Particular solutions in a convex hexagon

The vertices are A(0, 0), B(6, 0), C(8, 1), D(6, 3), E(4, 3) and F(0, 2), anticlockwise. Enclose the lowest eigenvalues of the continuum −∇² with hard walls.

Bounds are rounded outwards (lower ones down, upper ones up), and the relative error ε is rounded up.

In polar coordinates about a corner, with θ = 0 on the next side and continuous across the polygon, write [ν] = J_ν(1.2r) sin νθ. If ν is a multiple of 180°/angle, this vanishes on both adjacent sides. The sum u of the terms below solves −∇²u = 1.2²u exactly, and is fitted to be small on the walls. Every fit starts from an accurate finite-element estimate of the level.

corner | angle | terms | r, θ at (4.5, 1.5) | value there
A | 90° | 1.84[2] + 1.48[4] | 4.743, 18.4° | 0.3606
B | 153.43° | 0.29[1.173] + 0.26[2.346] − 0.96[3.519] + 0.49[4.693] | 2.121, 108.4° | −0.0140
C | 71.57° | 0.06[2.515] | 3.536, 36.9° | 0.0248
D | 135° | 1.14[4/3] + 0.5[8/3] − 0.67[4] | 2.121, 45.0° | 0.6493
E | 165.96° | 1.06[1.085] + 0.92[2.169] + 0.46[3.254] + 0.31[4.338] | 1.581, 94.4° | 0.4551
F | 104.04° | −0.12[1.730] + 1.43[3.460] | 4.528, 83.7° | −0.4795

side | u at its midpoint, corner by corner | proved bound on its size along the side
AB | −0.0038 − 0.1356 + 0.3082 − 0.1676 = 0.0012 | 0.023
BC | −0.081 − 0.066 − 0.245 + 0.393 = 0.001 | 0.023
CD | −0.2392 + 0.0877 − 0.1438 + 0.2934 = −0.0019 | 0.011
DE | −0.2949 + 0.3413 + 0.0115 − 0.0504 = 0.0075 | 0.013
EF | 0.5561 − 0.4431 − 0.0177 − 0.1038 = −0.0085 | 0.016
FA | −0.0181 + 0.0065 − 0.0990 + 0.1122 = 0.0016 | 0.0089

On the disc of radius 1.5 about (4.5, 1.5), the angular mean of u is 0.996 J₀(1.2r), whose square integrates to 0.996²π×1.5²(J₀² + J₁²), with J₀ = 0.340 and J₁ = 0.582 at the rim. So ‖u‖ ≥ 1.78. Then ε = (wall maximum)√area/‖u‖ ≤ 0.023√19/1.78 ≤ 0.057, and Moler–Payne puts a level between 1.2²/(1 ± ε), in [1.36, 1.53]. It is λ₁, since finite elements prove λ₂ ≥ 2.20. Longer sums, with the wavenumber refitted, give:

terms | relative error ε | lower | upper | time
24 | 0.0032 | 1.4448 | 1.4542 | 0.4 s
32 | 7.9×10⁻⁵ | 1.44936 | 1.44960 | 0.4 s
40 | 3.7×10⁻⁶ | 1.449477 | 1.449489 | 0.4 s
48 | 4.9×10⁻⁷ | 1.4494825 | 1.4494840 | 0.5 s

With one corner left out and all 40 terms placed at the others, ε is 0.027 without B (ν = 1.173), 0.027 without E (ν = 1.085), 0.020 without D (ν = 4/3), 0.0015 without F (ν = 1.730), 0.00027 without C (ν = 2.515) and 1.2×10⁻⁵ without A (ν = 2).

Higher levels are enclosed in the same way, and numbered by finite-element bounds on their neighbours.

level | the one before ≤ | the next ≥ | ε, 48 terms | enclosure
2 | 1.45 | 3.18 | 2.1×10⁻⁶ | 2.2214603 to 2.2214698
3 | 2.23 | 4.46 | 4.4×10⁻⁶ | 3.227371 to 3.227400
4 | 3.23 | 4.91 | 1.8×10⁻⁵ | 4.54279 to 4.54297